Slicing a valley into transverse oscillators

A particle in two dimensions has H = −∇² + V with V = 2x⁴ + x + 4(y − x²)² (ħ²/2m = 1). E₀ is its lowest energy. Bound E₀ from below by solving for y at fixed x, and from above by a trial state.

Bounds are rounded outwards (lower ones down, upper ones up). Gaps and percentages come from the rounded numbers as printed.

At fixed x the y oscillator has energy at least 2. So E₀ is at least the lowest level of a particle on the line, for which now V = 2x⁴ + x + 2. For real W(x), integrating ‖ψ′ + Wψ‖² by parts gives H = A†A + U, with A = d/dx + W and U = V + W′ − W². As A†A ≥ 0, E₀ ≥ inf U, and a number lies under U if the difference can be written with no negative term.

With W = ax, U = 2x⁴ − a²x² + x + a + 2, and inf U is largest near a = 1.07. For W = x,
  W′ = 1 and W² = x²
  U = 2x⁴ − x² + x + 3
  U − 9/4 = 2x⁴ − x² + x + 3/4 = 2(x² − 1/2)² + (x + 1/2)² ≥ 0
so E₀ ≥ 9/4 = 2.25.

With W = bx + a, U = 2x⁴ − b²x² + (1 − 2ab)x − a² + b + 2, and inf U is largest near a = 0.373 and b = 1.34. For W = 4x/3 + 1/3,
  W′ = 4/3 and W² = 16x²/9 + 8x/9 + 1/9
  U = 2x⁴ − 16x²/9 + x/9 + 29/9
  U − 8/3 = 2x⁴ − 16x²/9 + x/9 + 5/9 = 2(x² − 1/2)² + (1/18)(x + 1)² + x²/6 ≥ 0
so E₀ ≥ 8/3 > 2.66.

Upper bound, in the plane. Under ψ², let x and y − κx² be independent Gaussians with variances α and β, and means x₀ and 0. The Gaussian has ⟨H⟩ = 1/(4α) + 1/(4β) + κ²(x₀² + α)/β + 2x₀⁴ + 12x₀²α + 6α² + x₀ + 4β + (1 − κ)²(4x₀⁴ + 24x₀²α + 12α²), and α = 1/5, β = 3/10, κ = 2/5 and x₀ = −1/10 give E₀ ≤ 5/4 + 5/6 + 14/125 + 821/5000 + 6/5 + 11889/62500 < 3.75.

So 2.66 ≤ E₀ ≤ 3.75, a gap of 27% of the zero-point energy (3.97). Numerically (uncertified) E₀ ≈ 3.591. On the same scale the lower bounds 2.25 and 2.66 miss it by 34% and 23%, and the upper by 4.0%. The problem on the line has its level near 3.254, so slicing causes 36% of the best lower bound's miss.